He⁺ in a harmonic well and in an electric field of 5, m = 1: a two-sided bound from Temple's inequality, and the terms that raise the lower bound

An electron moves at distance r from a nucleus of charge 2 fixed at the origin. A harmonic trap centred on the origin has frequency 1.5 along z and 0 across. An electric field of 5 is parallel to z. E is the lowest level with angular momentum 1 about the z axis. In atomic units
  H = −∇²/2 + V, with V = −2/r + 5z + 9z²/8.
The task is to bound E from both sides, without a basis set. Proved bounds are rounded outwards at each step, starting from unrounded values. The window and the final percentages come from the printed energies, and a number after “at most” is rounded up.

The configurations are |z| ≤ r. The lowest state is unique and has no nodes beyond those that its symmetry forces, so it is χ times a function of r and z, where χ = x + iy. As ∇²χ = 0, ∇²(χf) = χΔf, where Δf = ∇²f + 2∇χ·∇f/χ. Then
  |∇r|² = 1, |∇z|² = 1, ∇r·∇z = z/r, Δr = 4/r, Δz = 0.

Let E₁ be the next level among states of this form, or the start of their continuum if there is none. On these states (H − E)(H − E₁) ≥ 0, as no level lies between. For a trial state with mean ⟨H⟩ < E₁ and variance σ² = ⟨H²⟩ − ⟨H⟩², that gives
  ⟨H⟩ − σ²/(E₁ − ⟨H⟩) ≤ E ≤ ⟨H⟩ (Temple's inequality).
E₁ may be replaced by a proved lower bound that is still above ⟨H⟩, but not by a variational estimate, which is too high. So first bound E₁ from below.

Share the kinetic energy between K = −κ∇²/2 − 2/r and L = −η²∇²/2 + 5z + 9z²/8, with κ + η² = 1.
Take K first. This is hydrogen-like, with levels −2/(κn²), and among all states with this angular momentum about the axis there is one with n = 2 below those with n = 3. So its two lowest levels are at least K₀ = −1/(2κ) and K₁ = −2/(9κ).
Now take L. This is an oscillator with frequencies 0 across the axis and 1.5η along it, whose potential is lowest at −50/9. Motion across the axis is free, so the spectrum is continuous from its lowest point. So its two lowest levels are at least L₀ = 0.75η − 50/9 and L₁ = 0.75η − 50/9.
By Weyl's inequality, E₁ is at least K₁ + L₀ and at least K₀ + L₁. Scan η from 0 to 0.95 in steps of 0.05. Some of the results, including the best, are:
  η | K₁ + L₀ | K₀ + L₁
  0 | −5.778 | −6.056
  0.3 | −5.575 | −5.881
  0.6 | −5.453 | −5.887
  0.9 | −6.051 | −7.513
The best is η = 0.6, which proves E₁ ≥ −5.453.

Another way is to use 1/r ≤ 1/ρ, where ρ is the distance from the axis. The motions along and across the axis then separate. Across it, there is a two-dimensional hydrogen-like atom, with levels −2/n², and with this angular momentum the lowest two have n = 3/2 and 5/2, and are −8/9 and −8/25. Along it, there is an oscillator of frequency 1.5, whose two lowest levels of this symmetry are −173/36 and −119/36. Exciting one or the other gives at least −5.126 or −4.195, which proves E₁ ≥ −5.126.

The better of these is E₁ ≥ −5.126. Now take ψ = χP exp(−S). For any function g,
  H(χg exp(−S)) = χ(Wg + ∇S·∇g − Δg/2) exp(−S), with W = V + ΔS/2 − |∇S|²/2.
The variance is the mean square of Hψ/ψ − ⟨H⟩, the deviation of the local energy. Each round shows how much of it lies in a few regions, but chooses its term by scanning a fixed list of 16 terms for P and 3 for S, with S limited to three terms in all. A constant in a denominator is tried at two values, and the better is used. Terms are ranked by the lower bound that they give, or by ⟨H⟩ if they give none. The best term, one of the next four, the one with the lowest ⟨H⟩ and a few drawn at random are shortlisted and optimized more thoroughly, and the best of them is kept. A large variational calculation, which is no part of the proof, is done first to set the regions and the constants, to measure gains and to judge when to stop.
The tables below are only computed. Those of the shortlists use unrounded values, and leave out near-ties with the best. For each state that is kept, P is optimized again after S is rounded, and ⟨H⟩ and σ² are enclosed by quadrature with rigorous error bounds.

Start with S = 1.7r and P = 1. The local energy is
  W = 1.4/r − 1.445 + 5z + 1.125z²,
so its mean and variance follow from those of its terms, which are shown rounded:
  term | mean | covariances with the terms so far
  1/r | 0.8500 | 0.2408
  z | 0.0000 | 0.0000, 0.5190
  z² | 0.5190 | −0.1471, 0.0000, 0.8082
Then ⟨H⟩ ≈ 0.329 and σ² ≤ 14.1. As ⟨H⟩ is above −5.126, this gives no lower bound yet.

Round 1. Of four regions, which may overlap, those with the most variance are:
  region | probability | share of σ² | mean deviation there
  r < 2.5 | 93% | 73% | −0.1
  z < −3 | under 0.5% | under 0.5% | −5.4
  z > −1.5 | 98% | 93% | 0.2
With S = αr, some shortlisted terms for P have these values of ∇S·∇g − Δg/2:
  g = 1/(10 + r): 2/(r(10 + r)²) − α/(10 + r)² − 1/(10 + r)³
  g = 1/(10 + r − z): 2/(r(10 + r − z)²) − α/(10 + r − z)² + αz/(r(10 + r − z)²) − 2/(10 + r − z)³ + 2z/(r(10 + r − z)³)
  g = z: αz/r
  g = 1/(1 + r + z): 2/(r(1 + r + z)²) − α/(1 + r + z)² − αz/(r(1 + r + z)²) − 2/(1 + r + z)³ − 2z/(r(1 + r + z)³)
With all the parameters optimized again for each shortlisted term:
  term | its coefficient | ⟨H⟩ | σ² | lower bound
  1/(10 + r) in P | −9.8 | 0.2806 | 12.9 | none
  z in S | 1.2 | −3.4576 | 7.53 | none
  1/(10 + r − z) in P | −11 | −2.8391 | 14.2 | none
  z in P | −0.60 | −2.8391 | 21.5 | none
  1/(1 + r + z) in P | −6.8 | −3.0622 | 13.5 | none
Keep z in S, which gives the lowest ⟨H⟩. Rounded, S = 1.9r + 1.2z and P = 1.
Then ⟨H⟩ ≈ −3.446 and σ² ≤ 8.82. As ⟨H⟩ is above −5.126, this gives no lower bound yet.

Round 2. Of four regions, which may overlap, those with the most variance are:
  region | probability | share of σ² | mean deviation there
  r < 2.5 | 62% | 25% | 0.3
  r > 6 | 1% | 51% | 16
  z < −3 | 14% | 62% | 2.3
With S = αr + βz, some shortlisted terms for P have these values of ∇S·∇g − Δg/2:
  g = r: −2/r + α + βz/r
  g = z²/r: −1/r + 3z²/r³ + αz²/r² + 2βz/r − βz³/r³
  g = z/(10 + r): αz/(r(10 + r)) + β/(10 + r) + 3z/(r(10 + r)²) − αz/(10 + r)² − βz²/(r(10 + r)²) − z/(10 + r)³
  g = r²: −5 + 2αr + 2βz
With all the parameters optimized again for each shortlisted term:
  term | its coefficient | ⟨H⟩ | σ² | lower bound
  r in P | −1.8 | −4.1694 | 4.61 | none
  z²/r in P | 24 | −4.0024 | 5.86 | none
  z/(10 + r) in P | −31 | −4.1617 | 4.46 | none
  r² in P | −2.8 | −4.3353 | 2.98 | none
  z² in S | 0.70 | −5.1736 | 0.00451 | −5.268
Keep z² in S. Rounded, S = 0.62r + 3.4z + 0.703z² and P = 1.
Then ⟨H⟩ ≈ −5.17341 and σ² ≤ 0.00452. Temple's correction is at most 0.00452/0.0474 ≤ 0.0954, which proves −5.2689 ≤ E ≤ −5.1734.

Round 3. Of four regions, which may overlap, those with the most variance are:
  region | probability | share of σ² | mean deviation there
  r > 6 | 15% | 39% | 0.06
  z < −3 | 8% | 39% | 0.02
  z > −1.5 | 12% | 13% | −0.007
With S = αr + βz + γz², some shortlisted terms for P have these values of ∇S·∇g − Δg/2:
  g = r²: −5 + 2αr + 2βz + 4γz²
  g = z²: −1 + 2αz²/r + 2βz + 4γz²
  g = r: −2/r + α + βz/r + 2γz²/r
  g = rz: −3z/r + 2αz + βr + βz²/r + 2γrz + 2γz³/r
With all the parameters optimized again for each shortlisted term:
  term | its coefficient | ⟨H⟩ | σ² | lower bound
  r² in P | 0.35 | −5.17844 | 0.00121 | −5.2015
  z² in P | 0.074 | −5.17405 | 0.00424 | −5.2623
  r in P | 1.4 | −5.17811 | 0.00212 | −5.2188
  rz in P | 0.020 | −5.17789 | 0.00130 | −5.2029
Keep r² in P. Rounded, S = 1.13r + 3.34z + 0.678z² and P = 1 + 0.36r².
Then ⟨H⟩ ≈ −5.17843 and σ² ≤ 0.00122. Temple's correction is at most 0.00122/0.0524 ≤ 0.0233, which proves −5.2018 ≤ E ≤ −5.1784.

Round 4. Of four regions, which may overlap, those with the most variance are:
  region | probability | share of σ² | mean deviation there
  r > 6 | 6% | 30% | −0.015
  z < −3 | 8% | 28% | 0.006
  z > −1.5 | 12% | 20% | −0.002
With S = αr + βz + γz², some shortlisted terms for P have these values of ∇S·∇g − Δg/2:
  g = z/(10 + r): αz/(r(10 + r)) + β/(10 + r) + 2γz/(10 + r) + 3z/(r(10 + r)²) − αz/(10 + r)² − βz²/(r(10 + r)²) − 2γz³/(r(10 + r)²) − z/(10 + r)³
  g = 1/(10 + r): 2/(r(10 + r)²) − α/(10 + r)² − βz/(r(10 + r)²) − 2γz²/(r(10 + r)²) − 1/(10 + r)³
  g = z⁴: −6z² + 4αz⁴/r + 4βz³ + 8γz⁴
  g = z³: −3z + 3αz³/r + 3βz² + 6γz³
With all the parameters optimized again for each shortlisted term:
  term | its coefficient | ⟨H⟩ | σ² | lower bound
  z² in P | 0.13 | −5.17917 | 5.60×10⁻⁴ | −5.1897
  z/(10 + r) in P | −1.3 | −5.17861 | 0.00116 | −5.2006
  1/(3 + r − z) in P | 1.4 | −5.17838 | 0.00120 | −5.2012
  1/(10 + r) in P | −24 | −5.17837 | 0.00118 | −5.2008
  z⁴ in P | 0.014 | −5.17919 | 4.25×10⁻⁴ | −5.1872
  z³ in P | −0.047 | −5.17935 | 2.16×10⁻⁴ | −5.1834
Keep z³ in P. Rounded, S = 1.06r + 3.34z + 0.706z² and P = 1 + 0.22r² − 0.047z³.
Then ⟨H⟩ ≈ −5.179348 and σ² ≤ 2.19×10⁻⁴. Temple's correction is at most 2.19×10⁻⁴/0.0533 ≤ 0.00411, which proves −5.18346 ≤ E ≤ −5.17934.

Round 5. Of four regions, which may overlap, those with the most variance are:
  region | probability | share of σ² | mean deviation there
  r < 2.5 | 7% | 42% | −0.004
  z < −3 | 8% | 27% | within ±0.0005
  z > −1.5 | 12% | 51% | 0.003
With S = αr + βz + γz², some shortlisted terms for P have these values of ∇S·∇g − Δg/2:
  g = 1/(2 + r): 2/(r(2 + r)²) − α/(2 + r)² − βz/(r(2 + r)²) − 2γz²/(r(2 + r)²) − 1/(2 + r)³
  g = rz²: −r − 4z²/r + 3αz² + 2βrz + βz³/r + 4γrz² + 2γz⁴/r
  g = r²z²: −r² − 9z² + 4αrz² + 2βr²z + 2βz³ + 4γr²z² + 4γz⁴
With all the parameters optimized again for each shortlisted term:
  term | its coefficient | ⟨H⟩ | σ² | lower bound
  z⁴ in P | 0.0032 | −5.179356 | 2.02×10⁻⁴ | −5.18314
  1/(2 + r) in P | −0.76 | −5.179385 | 1.84×10⁻⁴ | −5.18283
  rz² in P | no gain (meaning under about 1% of what is left to gain)
  1/(1 + r + z) in P | −0.17 | −5.179381 | 1.53×10⁻⁴ | −5.18225
  r²z² in P | −0.0077 | −5.179364 | 1.45×10⁻⁴ | −5.18208
  r in P | 0.15 | −5.179387 | 1.87×10⁻⁴ | −5.18289
Keep r²z² in P, although r in P gives a lower ⟨H⟩. Rounded, S = 1.06r + 3.32z + 0.66z² and P = 1 + 0.225r² − 0.024z³ − 0.0078r²z².
Then ⟨H⟩ ≈ −5.179368 and σ² ≤ 1.47×10⁻⁴. Temple's correction is at most 1.47×10⁻⁴/0.0533 ≤ 0.00276, which proves −5.18213 ≤ E ≤ −5.17936.

Round 6. Of four regions, which may overlap, those with the most variance are:
  region | probability | share of σ² | mean deviation there
  r < 2.5 | 7% | 61% | −0.007
  r > 6 | 7% | 18% | −0.011
  z > −1.5 | 12% | 72% | 0.001
With S = αr + βz + γz², some shortlisted terms for P have these values of ∇S·∇g − Δg/2:
  g = z/(2 + r): αz/(r(2 + r)) + β/(2 + r) + 2γz/(2 + r) + 3z/(r(2 + r)²) − αz/(2 + r)² − βz²/(r(2 + r)²) − 2γz³/(r(2 + r)²) − z/(2 + r)³
  g = z: αz/r + β + 2γz
With all the parameters optimized again for each shortlisted term:
  term | its coefficient | ⟨H⟩ | σ² | lower bound
  z/(2 + r) in P | 0.22 | −5.179348 | 1.24×10⁻⁴ | −5.18167
  z in P | 0.040 | −5.179346 | 1.39×10⁻⁴ | −5.18195
  1/(3 + r + z) in P | −0.88 | −5.179381 | 8.46×10⁻⁵ | −5.18097
  rz in P | −0.069 | −5.179397 | 1.29×10⁻⁴ | −5.18181
  1/(10 + r) in P | −7.2 | −5.179435 | 9.02×10⁻⁵ | −5.18112
Keep 1/(3 + r + z) in P, although 1/(10 + r) in P gives a lower ⟨H⟩. Rounded, S = 1.05r + 3.36z + 0.675z² and P = 1 + 0.143r² − 0.023z³ − 0.005r²z² − 0.9/(3 + r + z).
Then ⟨H⟩ ≈ −5.179373 and σ² ≤ 8.64×10⁻⁵. Temple's correction is at most 8.64×10⁻⁵/0.0533 ≤ 0.00163, which proves −5.18101 ≤ E ≤ −5.17937.
Only six rounds were planned, so stop here.

The window is 0.0016 wide. The large variational calculation gives E ≈ −5.17947 and E₁ ≤ −4.993 (computed). So 94% of the window lies below E, and a better bound on E₁ could cut Temple's correction by at most 72%.